Temple's bound by hand for the lowest S level of charges −2, −1, +8 with masses 1, 1, 20

Particles 1, 2 and 3 have charges −2, −1, +8 and masses 1, 1, 20, and move in continuous space. With ħ = 1,
H = p₁²/2 + p₂²/2 + p₃²/40 − 16/r₁ − 8/r₂ + 2/r₁₂,
where r₁ and r₂ are measured from particle 3 and p₃ = −p₁ − p₂.
The S sector has L = 0 and even parity. Its continuum starts at E∞ = −121.90476190…, the 1s energy of the pair (1, 3), whose reduced mass is about 0.9524. Enclose its lowest level E₁ with a single exponential, relative to the binding energy B = E∞ − E₁.

Bounds are rounded outwards (lower ones down, upper ones up). Gaps and the final percentages come from the printed numbers.

Removing the recoil. Particle 3's kinetic energy and a share of particle 1's attraction form a hydrogenic problem, so p₃²/40 − 0.762/r₁ ≥ −20 × 0.762²/2. That leaves an atom with a fixed centre:
H ≥ H′ = p₁²/2 + p₂²/2 − 15.238/r₁ − 8/r₂ + 2/r₁₂ − 5.8064…

The next level. Removing the positive term 2/r₁₂ lowers the first levels to −153.9047… (1s1s), −129.9047… (1s2s) and −125.4603… (1s3s). On 1s1s and 1s2s, r₁₂ has the matrix D ≈ [0.21653, −0.064467; −0.064467, 0.75798], and by Cauchy–Schwarz 1/r₁₂ is at least the operator that is D⁻¹ on them and 0 elsewhere (Bazley's projection). Adding 2D⁻¹ to their energies gives [−144.4281, 0.8060; 0.8060, −127.1976], with eigenvalues −144.47 and −127.16. 1s3s and the higher states stay put, so, rounding down, E₂ ≥ −127.2. With no level in between, (H − E₁)(H + 127.2) ≥ 0, which is Temple's E₁ ≥ ⟨H⟩ − σ²/(−127.2 − ⟨H⟩) for a state with ⟨H⟩ < −127.2 and variance σ².

An uncorrelated function. Take φ = exp(−15r₁ − 7r₂), with θᵢ the angle at particle i:
Hφ/φ = −143.85 − 0.25/r₁ − 0.65/r₂ + 2/r₁₂ − 5.25 cos θ₃.
Here ⟨1/r₁⟩ = 15, ⟨1/r₂⟩ = 7, ⟨1/r₁₂⟩ = 61845/10648 and ⟨cos θ₃⟩ = 0, so ⟨H⟩ ≈ −143.850 − 3.750 − 4.550 + 11.616 = −140.534, which rounds up to −140.53. Also ⟨1/r₁₂²⟩ ≈ 59.11, ⟨1/r₁²⟩ = 450, ⟨1/(r₁r₁₂)⟩ = 45675/484, ⟨1/r₂²⟩ = 98, ⟨1/(r₂r₁₂)⟩ = 27195/484, ⟨cos² θ₃⟩ = 1/3 and ⟨cos θ₃/r₁₂⟩ = 11025/10648. The covariances of 1/r₁, 1/r₂, 1/r₁₂ and cos θ₃ are
[225.0, 0, 7.248, 0; 0, 49.00, 15.53, 0; 7.248, 15.53, 25.38, 1.035; 0, 0, 1.035, 0.3333].
Weighted by the coefficients in Hφ/φ, the diagonal gives 14.1 + 20.7 + 101.5 + 9.2 and the cross terms −69.4, so σ² ≈ 76.1. Subtracting 76.1/13.33 gives −146.24 ≤ E₁ ≤ −140.53.

A correlated function. Take φ = exp(−15r₁ − 7r₂ + 0.3r₁₂):
Hφ/φ = −143.94 − 0.25/r₁ − 0.65/r₂ + 1.4/r₁₂ + 4.5 cos θ₁ + 2.1 cos θ₂ − 5.25 cos θ₃.
Here ⟨1/r₁⟩ ≈ 14.883, ⟨1/r₂⟩ ≈ 6.7485, ⟨1/r₁₂⟩ ≈ 5.5679, ⟨cos θ₁⟩ ≈ 0.39119, ⟨cos θ₂⟩ ≈ 0.83827 and ⟨cos θ₃⟩ ≈ −0.016765, so ⟨H⟩ ≈ −143.9400 − 3.7208 − 4.3865 + 7.7951 + 1.7604 + 1.7604 + 0.0880 = −140.6434, which rounds up to −140.64. The covariances of 1/r₁, 1/r₂, 1/r₁₂, cos θ₁, cos θ₂ and cos θ₃ are
[222.5, −0.2945, 6.872, −1.701, 0.9818, 0.07290; −0.2945, 46.07, 14.73, 0.9818, −0.8835, 0.01767; 6.872, 14.73, 23.16, −0.2615, −0.5605, 0.9818; −1.701, 0.9818, −0.2615, 0.2842, −0.03736, −0.2430; 0.9818, −0.8835, −0.5605, −0.03736, 0.08044, −0.05890; 0.07290, 0.01767, 0.9818, −0.2430, −0.05890, 0.3322].
Weighted by the coefficients in Hφ/φ, the diagonal gives 13.91 + 19.46 + 45.39 + 5.76 + 0.35 + 9.16 and the cross terms −40.89, so σ² ≈ 53.1. Subtracting 53.1/13.44 gives −144.60 ≤ E₁ ≤ −140.64.

For scale, a separate calculation with 91 Hylleraas terms gives −140.82132 ≤ E₁ ≤ −140.82078, whose upper end gives B ≈ 18.9. These are several choices of exp(−αr₁ − βr₂ + γr₁₂), some tuned on a coarse grid:
choice | α, β, γ | E₁ ≤ | σ² | E₁ ≥ | gap/B
hydrogenic | 15.2380…, 7.6190…, 0 | −139.96 | 99.8 | −147.79 | 0.41
tuned for ⟨H⟩ at γ = 0 | 15, 6.5, 0 | −140.71 | 79.73 | −146.62 | 0.31
tuned for Temple at γ = 0 | 15, 7, 0 | −140.53 | 76.1 | −146.24 | 0.30
tuned for ⟨H⟩ | 15, 6.5, 0.15 | −140.72 | 67.5 | −145.72 | 0.26
tuned for Temple | 15, 7, 0.3 | −140.64 | 53.1 | −144.60 | 0.21
exact cusps | 15.2380…, 7.6190…, 1 | −140.22 | 118.5 | −149.33 | 0.48

One more term, ψ = (1 + t f) exp(−15r₁ − 7r₂ + 0.3r₁₂), with t chosen for the lower bound:
f | t | E₁ ≤ | σ² | E₁ ≥ | gap/B
r₁₂² | −0.47 | −140.56 | 46.1 | −144.02 | 0.18
r₁r₂ cos θ₃ | 1.2 | −140.69 | 43.1 | −143.89 | 0.17
(r₁ − r₂)² | 0.53 | −140.71 | 37.45 | −143.49 | 0.15
r₁r₂ | −0.82 | −140.63 | 41.6 | −143.73 | 0.16
r₁ | −0.22 | −140.657 | 41.8 | −143.77 | 0.16
r₂² | 2 | −140.608 | 48.6 | −144.24 | 0.19
The table leaves out f = r₁₂, r₂ and (r₁₂ − r₂), each of which removes under 3% of the lower bound's error. For f = (r₁ − r₂)², in Lehmann's form, E₁ ≥ −127.2 + ‖(H + 127.2)ψ‖²/⟨ψ|H + 127.2|ψ⟩ ≈ −127.2 − (233.86 − 36.791t + 51.109t²)/(13.443 + 1.1598t − 0.060838t²), which at t = 0.53 is at least −143.49.

Measured from −140.82078, that function's upper bound is 0.59% of B higher and its lower bound 14% lower, against 69% without repulsion. Bazley's small matrix itself gives E₁ ≥ −144.5, which is 19% lower.